Onsager's bound for 66 line charges in a round harmonic trap

66 classical line charges (or point vortices) move in a plane: 12 of kind A (charge q = 1, stiffness s = 1), 4 of kind B (charge q = 1, stiffness s = 4) and 50 of kind C (charge q = 2, stiffness s = 8). A pair at distance r has the energy −qq′ ln r, and the trap gives each particle qsρ²/2, where ρ is its distance from the centre. Enclose the lowest energy E₀.

Bounds are rounded outwards (lower ones down, upper ones up). Percentage gaps come from the printed bounds.

Onsager's idea is to smear each charge over a disc of radius a. By Newton's theorem that can only lower the repulsions, and it adds the self-energy q²(1/8 − ½ ln a). The result is a charged fluid, whose energy is convex in its density, so it can't lie below the fluid's equilibrium.

The fluid. A layer that encloses the charge y balances at ρ² = y/s, and adds (y/2)(1 − ln(y/s)) per unit charge, whose integral is y²(3/8 − ¼ ln(y/s)). Stiffer kinds lie inside, with empty gaps between them.
kind | y | ρ | energy
C | 0 to 100 | 0 to 3.536 | −2564.3216
B | 100 to 104 | 5 to 5.099 | −456.7035
A | 104 to 116 | 10.198 to 10.77 | −2442.6444
The total is −5463.6695.

Smearing also raises a particle's trap energy by (1/4)qsa². The two costs are least at a² = q/s, when the disc has the fluid's density, and then total q²(3/8 − ½ ln a). The table uses the unrounded a.
kind | a | cost each | cost in all
A | 1 | 0.375 | 4.5000
B | 0.5 | 0.721574 | 2.8863
C | 0.5 | 2.886294 | 144.3147
Subtracting 151.7010 gives E₀ ≥ −5615.38.

The best of 280 numerical descents gives −5615.38 ≤ E₀ ≤ −5607.13. Its particles lie at these ρ:
kind | fluid | crystal | 2a | median distance to the nearest particle of any kind
A | 10.20–10.77 | 12 at 10.45–10.47 | 2.00 | 5.28
B | 5.00–5.10 | 4 at 5.03 | 1.00 | 1.98
C | 0.00–3.54 | 4 at 0.61–0.64, 10 at 1.37–1.55, 15 at 2.24–2.39, 21 at 3.07–3.17 | 1.00 | 0.87

Overlapping discs account for 1.7% of the gap (uncertified, from unrounded values): 97 CC pairs within 1.00, the closest at 0.84. The rest is the smeared crystal's energy above the fluid's. Relative to Σq² = 216, the gap is 3.8%. Other shapes, each at its best size, do no better:
smearing | lower bound | gap
hollow rings | −5625.9 | 8.7%
Gaussian clouds | −5619.6 | 5.8%
discs of one radius, 0.511 | −5617.3 | 4.7%